Ten impenetrable particles of unequal masses

Point particles of masses 1, 6, 1, 3, 6, 1, 4, 1, 1 and 2 keep that order in a hard box of length 1. H = −Σ(1/mᵢ)∂ᵢ², and ψ vanishes at every contact, so this is a billiard in a 10-simplex. Bound its ground energy E, in units of π².

Bounds are rounded outwards (lower ones down, upper ones up). Percentages come from the printed bounds.

Equal masses m are free fermions with E = 385/m, and adding mass lowers E, so 385/6 ≤ E ≤ 385.

Let s₀, …, s₁₀ be the gaps. Their product φ is positive, and its local energy Hφ/φ, whose minimum is a lower bound (Barta), is 2/(s₀s₁) + 1/(3s₁s₂) + 2/(s₂s₃) + 2/(3s₃s₄) + 1/(3s₄s₅) + 2/(s₅s₆) + 1/(2s₆s₇) + 2/(s₇s₈) + 2/(s₈s₉) + 1/(s₉s₁₀). Apply AM–GM with the weights (8, 1, 7, 3, 2, 7, 2, 6, 5, 5)/46. The resulting monomial is least at s = (8, 9, 8, 10, 5, 9, 9, 8, 11, 10, 5)/92, so π²E ≥ 8×46³/(5¹⁵·6⁷·7¹⁴·8³⁴·9³⁰·10²⁵·11¹¹·12²)^(1/46), or E ≥ 145.9.

Dropping the kinetic energy of every (k + 1)-th particle turns it into a wall that may stand anywhere. A block between walls costs e/length², and by Hölder the blocks together cost at least (Σ∛e)³. Unequal blocks are triangles and tetrahedra, certified by finite elements. Their e and all cube roots are rounded down.

k | frozen particles | blocks' masses and e | cost
1 | 1, 3, 5, 7, 9 | (6) 1/6; (3) 1/3; (1) 1; (1) 1; (2) 1/2 | (0.550 + 0.693 + 1 + 1 + 0.793)³ ≥ 65.74
1 | 2, 4, 6, 8, 10 | (1) 1; (1) 1; (6) 1/6; (4) 1/4; (1) 1 | (1 + 1 + 0.550 + 0.629 + 1)³ ≥ 72.98
2 | 1, 4, 7, 10 | (6, 1) 2.475; (6, 1) 2.475; (1, 1) 5 | (1.352 + 1.352 + 1.709)³ ≥ 85.94
2 | 2, 5, 8 | (1) 1; (1, 3) 3.111; (1, 4) 2.812; (1, 2) 3.643 | (1 + 1.459 + 1.411 + 1.538)³ ≥ 158.1
2 | 3, 6, 9 | (1, 6) 2.475; (3, 6) 1.214; (4, 1) 2.812; (2) 1/2 | (1.352 + 1.066 + 1.411 + 0.793)³ ≥ 98.73
3 | 1, 5, 9 | (6, 1, 3) 5.925; (1, 4, 1) 10.34; (2) 1/2 | (1.809 + 2.178 + 0.793)³ ≥ 109.2
3 | 2, 6, 10 | (1) 1; (1, 3, 6) 6.090; (4, 1, 1) 9.474 | (1 + 1.826 + 2.115)³ ≥ 120.6
3 | 3, 7 | (1, 6) 2.475; (3, 6, 1) 6.416; (1, 1, 2) 11.25 | (1.352 + 1.858 + 2.240)³ ≥ 161.8
3 | 4, 8 | (1, 6, 1) 9.806; (6, 1, 4) 5.466; (1, 2) 3.643 | (2.140 + 1.761 + 1.538)³ ≥ 160.9

Each particle moves in k of its k + 1 rows, so E ≥ 65.74 + 72.98 ≥ 138.7, E ≥ (85.94 + 158.1 + 98.73)/2 ≥ 171.3 and E ≥ (109.2 + 120.6 + 161.8 + 160.9)/3 ≥ 184.1. From above, try Πsᵃ, with a power a for each gap.

gap | adjacent Σ1/m | a | Σ(1/m)/(2a − 1) | mean s
s₀ | 1 | 3/2 | 1/2 | 4/44 = 0.091
s₁ | 1 + 1/6 = 7/6 | 3/2 | 7/12 | 4/44 = 0.091
s₂ | 1/6 + 1 = 7/6 | 3/2 | 7/12 | 4/44 = 0.091
s₃ | 1 + 1/3 = 4/3 | 3/2 | 2/3 | 4/44 = 0.091
s₄ | 1/3 + 1/6 = 1/2 | 5/4 | 1/3 | 3.5/44 = 0.080
s₅ | 1/6 + 1 = 7/6 | 3/2 | 7/12 | 4/44 = 0.091
s₆ | 1 + 1/4 = 5/4 | 3/2 | 5/8 | 4/44 = 0.091
s₇ | 1/4 + 1 = 5/4 | 3/2 | 5/8 | 4/44 = 0.091
s₈ | 1 + 1 = 2 | 7/4 | 4/5 | 4.5/44 = 0.102
s₉ | 1 + 1/2 = 3/2 | 7/4 | 3/5 | 4.5/44 = 0.102
s₁₀ | 1/2 | 5/4 | 1/3 | 3.5/44 = 0.080

With Σ(2a + 1) = 44 and the fourth column's sum, Dirichlet's integral gives π²E ≤ 43×42×(187/30)/4. A polynomial factor improves on it:

degree | terms | E ≤ | excess over 184.1 | time
0 | 1 | 285.2 | 55% | 8 ms
1 | 11 | 281.2 | 53% | 9 ms
2 | 66 | 258.2 | 40% | 20 ms
3 | 286 | 252.0 | 37% | 0.2 s

So 184.1 ≤ E ≤ 252.0, where the lower bound is that of k = 3. The last trial state has the mean gaps (0.086, 0.091, 0.092, 0.095, 0.071, 0.092, 0.094, 0.095, 0.111, 0.102, 0.071).